An exciton in a dielectric quantum well

Both carriers lie in the midplane of a slab of width L = 4, with 4 times its surroundings' permittivity, so v = 1/r + 2Σ 0.6ⁿ/√(r² + 16n²) over n ≥ 1. In excitonic units the relative motion in the continuum plane has H = −½∇² + V, with V = −v. Enclose E, the third level with angular momentum m = 1.

Bounds are rounded outwards (lower ones down, upper ones up), and coefficients so as to lower each tangent and raise the parabola. Gaps and percentages come from the printed numbers.

On radial functions, with measure r dr, H = −½(d²/dr² + (1/r)d/dr) + 0.5/r² + V. Near 0, v ≈ 1/r + 0.4581, and far out v ≈ 4/r − 240/r³. Since V ≥ −4/r, the Coulomb level with two nodes, n = 7/2, gives E ≥ −4²/(2·3.5²) = −32/49. V is convex in 1/r, so it lies above its tangent at r = 6.4, −0.1395 − 1.973/r. Hence E ≥ −0.1395 − 1.973²/(2·3.5²) ≥ −0.2984. V is concave in r², so it lies below the parabola −0.3698 + 0.0006308r² that touches at r = 13. Its frequency is ω = √0.0012616, so E ≤ −0.3698 + 6ω ≤ −0.1566.

Some values, each from the unrounded v:
r | r·v | V | tangent | parabola
0.3 | 1.14 | −3.79 | −6.72 | −0.370
1 | 1.45 | −1.45 | −2.11 | −0.369
2 | 1.85 | −0.923 | −1.13 | −0.367
5 | 2.64 | −0.528 | −0.534 | −0.354
7 | 2.94 | −0.421 | −0.421 | −0.339
10 | 3.24 | −0.324 | −0.337 | −0.307
20 | 3.66 | −0.183 | −0.238 | −0.117
50 | 3.92 | −0.0784 | −0.179 | 1.21

Temple's E ≥ ⟨H⟩ − variance/(ρ − ⟨H⟩) needs a floor ρ under all but three levels of m = 1. The tangent at r = 8.6, with n = 9/2, gives −0.0945 − 2.306²/(2·4.5²) ≥ −0.2258. Counting nodes in a staircase below V gives ρ = −0.1842.

Lehmann's and Ritz's bounds from r (1 + (α − 2/3)r)exp(−αr), with a geometric sequence of α chosen afresh in each row. The moments (uncertified) are Ritz's, and the variance is that of the mixture with the highest Temple bound. Gaps are relative to the binding at the best upper bound.
functions | first α | ratio | ⟨r⟩ | ⟨v⟩ | variance | lower | upper | gap/binding | seconds, given the α
3 | 0.46 | 1.2 | 11.3 | 0.356 | 3.5e-4 | −0.2517 | −0.2459 | 0.023 | 0.04
4 | 0.4 | 1.2 | 10.0 | 0.403 | 7.0e-4 | −0.2500 | −0.2481 | 0.0076 | 0.03
5 | 0.4 | 1.2 | 10.1 | 0.390 | 9.7e-5 | −0.24923 | −0.24874 | 0.0020 | 0.03
7 | 0.4 | 1.2 | 9.98 | 0.394 | 8.4e-6 | −0.249026 | −0.248994 | 1.3e-4 | 0.03
10 | 0.3 | 1.2 | 9.98 | 0.393 | 2.0e-8 | −0.24900281 | −0.24900256 | 1.0e-6 | 0.05

So −0.24900281 ≤ E ≤ −0.24900256. Half of the variance comes from r < 7.8 with three functions, and from r < 15 with 10. Relative to the binding energy, the earlier lower bounds fall short of the best upper one by 162% (Coulomb) and 20% (tangent).

Varying L:
L | tangent | parabola | lower | upper
1.4 | −0.4566 | −0.1995 | −0.36798 | −0.36797
2.8 | −0.351 | −0.1736 | −0.28765 | −0.28764
4 | −0.2984 | −0.1566 | −0.24901 | −0.24900
5.6 | −0.2524 | −0.1392 | −0.21525 | −0.21524
11.2 | −0.1727 | −0.1037 | −0.15564 | −0.15563